Necessary and sufficient conditions for the finite-range well (1 − √r)/√r to bind

In the continuum in three dimensions, H = −∇² − g v(r) (ħ = 1, mass ½), with v(r) = (1 − √r)/√r for r < 1 and v = 0 beyond. For angular momenta ℓ = 0, 1, 2, 3, 6, 7 and 12, bound the coupling at which the first bound state appears.

Bounds and their coefficients are rounded outwards (lower bounds down, sufficient couplings up). The table of lower bounds and the errors come from the printed numbers.

With t = ln r and λ = ℓ + ½, a sector binds exactly when some w(t), which stands for √r times the radial function, has ∫(w′² + λ²w²) dt < g∫q w² dt, where q = r²v. Hölder's inequality and the sharp Sobolev inequality on the line then require g^p I(p) ≥ C(2λ)^(2p−1), with I(p) = ∫q^p dt and C = p^p Γ(p)²/((p − 1)^(p−1) Γ(2p)) (Glaser–Martin–Grosse–Thirring). p = 1 is Bargmann's condition.

I(1) = ∫₀¹ [√r − r] dr = 2/3 − 1/2 = 1/6 ≈ 0.166667, so g ≥ 12λ
I(5/4) ≈ 0.0835210, so g ≥ 18.789λ^(6/5)
I(3/2) ≈ 0.0429515, so g ≥ 20.822λ^(4/3)
I(2) = ∫₀¹ [r² − 2r^(5/2) + r³] dr = 1/3 − 4/7 + 1/4 = 1/84 ≈ 0.01190476, so g ≥ 21.166λ^(3/2)
I(3) = ∫₀¹ [r^(7/2) − 3r⁴ + 3r^(9/2) − r⁵] dr = 2/9 − 3/5 + 6/11 − 1/6 = 1/990 ≈ 0.00101010, so g ≥ 19.245λ^(5/3)
I(4) = ∫₀¹ [r⁵ − 4r^(11/2) + 6r⁶ − 4r^(13/2) + r⁷] dr = 1/6 − 8/13 + 6/7 − 8/15 + 1/8 = 1/10920 ≈ 0.0000915751, so g ≥ 17.540λ^(7/4)
I(6) = ∫₀¹ [r⁸ − 6r^(17/2) + 15r⁹ − 20r^(19/2) + 15r¹⁰ − 6r^(21/2) + r¹¹] dr = 1/9 − 12/19 + 3/2 − 40/21 + 15/11 − 12/23 + 1/12 = 1/1211364 ≈ 8.25516×10⁻⁷, so g ≥ 15.404λ^(11/6)
p → ∞ is Hardy's bound. q peaks at r ≈ 0.562, where dq/dr = 3√r/2 − 2r vanishes, and q ≤ 0.10546875 gives g ≥ 256λ²/27.

The resulting lower bounds on g are:
ℓ | p = 1 | 5/4 | 3/2 | 2 | 3 | 4 | 6 | ∞
0 | 6.00 | 8.17 | 8.26 | 7.48 | 6.06 | 5.21 | 4.32 | 2.37
1 | 18.0 | 30.5 | 35.7 | 38.8 | 37.8 | 35.6 | 32.3 | 21.3
2 | 30.0 | 56.4 | 70.6 | 83.6 | 88.6 | 87.1 | 82.6 | 59.2
3 | 42.0 | 84.4 | 110 | 138 | 155.2 | 157.0 | 153.1 | 116
6 | 78.0 | 177 | 252 | 350 | 435 | 464 | 476.4 | 400
7 | 90.0 | 210 | 305 | 434 | 553 | 596 | 619.3 | 533
12 | 150 | 389 | 604 | 935 | 1295 | 1457 | 1579 | 1481

As v never rises, the s wave also needs √g ∫√v dr ≥ π/2 (Calogero–Cohn), and ∫√v dr ≈ 0.7853982 gives g ≥ 3.99. Martin's s-wave condition is g² ∫v dr ∫r²v dr ≥ 1. Here ∫v dr = 2 − 1 = 1 and ∫r²v dr = 2/5 − 1/3 = 1/15 ≈ 0.0666667, so g ≥ 3.87.

Any trial w gives a sufficient coupling, the left side's integral over the right's. Calogero's has a kink at r = R, and the Sobolev optimizers are smooth.
ℓ = 0: √min(r/R, R/r) with R = 0.43 gives 1/0.10211, or 9.80. √sech(ln(r/0.38)) gives (3π/8)/0.137045, or 8.597.
ℓ = 1: min(r/R, R/r)^(3/2) with R = 0.49 gives 3/0.055985, or 53.6. sech(3 ln(r/0.44)/2) gives 4/0.0990400, or 40.39.
ℓ = 2: min(r/R, R/r)^(5/2) with R = 0.51 gives 5/0.037879, or 132.0. sech²(5 ln(r/0.46)/4) gives 8/0.0879464, or 90.97.
ℓ = 3: min(r/R, R/r)^(7/2) with R = 0.53 gives 7/0.028370, or 247. sech³(7 ln(r/0.47)/6) gives (64/5)/0.0797283, or 160.6.
ℓ = 6: min(r/R, R/r)^(13/2) with R = 0.55 gives 13/0.015934, or 816. sech⁵(13 ln(r/0.51)/10) gives (6656/231)/0.0598984, or 481.1.
ℓ = 7: min(r/R, R/r)^(15/2) with R = 0.56 gives 15/0.013870, or 1082. sech⁵(3 ln(r/0.52)/2) gives (2560/77)/0.0531086, or 626.1.
ℓ = 12: min(r/R, R/r)^(25/2) with R = 0.53 gives 25/0.0083624, or 2990. sech⁸(25 ln(r/0.54)/16) gives (163840/2431)/0.0412378, or 1634.4.

A validated node count gives the true thresholds, and relative errors are measured from the middle of its interval. The table has them for the better upper bound and for the best finite p above. Its last columns share out the latter's loss, unless that is negligible, between the two inequalities, in the true state (uncertified).
ℓ | between | upper bound's error | p | its error | Hölder's share | Sobolev's
0 | 8.5402 and 8.5403 | 0.66% | 3/2 | 3.3% | 86% | 14%
1 | 40.076 and 40.077 | 0.78% | 2 | 3.2% | 80% | 20%
2 | 90.400 and 90.401 | 0.63% | 3 | 2.0% | 78% | 22%
3 | 159.45 and 159.46 | 0.72% | 4 | 1.5% | 72% | 28%
6 | 479.51 and 479.52 | 0.33% | 6 | 0.65% | 69% | 31%
7 | 623.97 and 623.98 | 0.34% | 6 | 0.75% | 68% | 32%
12 | 1630.34 and 1630.35 | 0.25% | 6 | 3.1% | 57% | 43%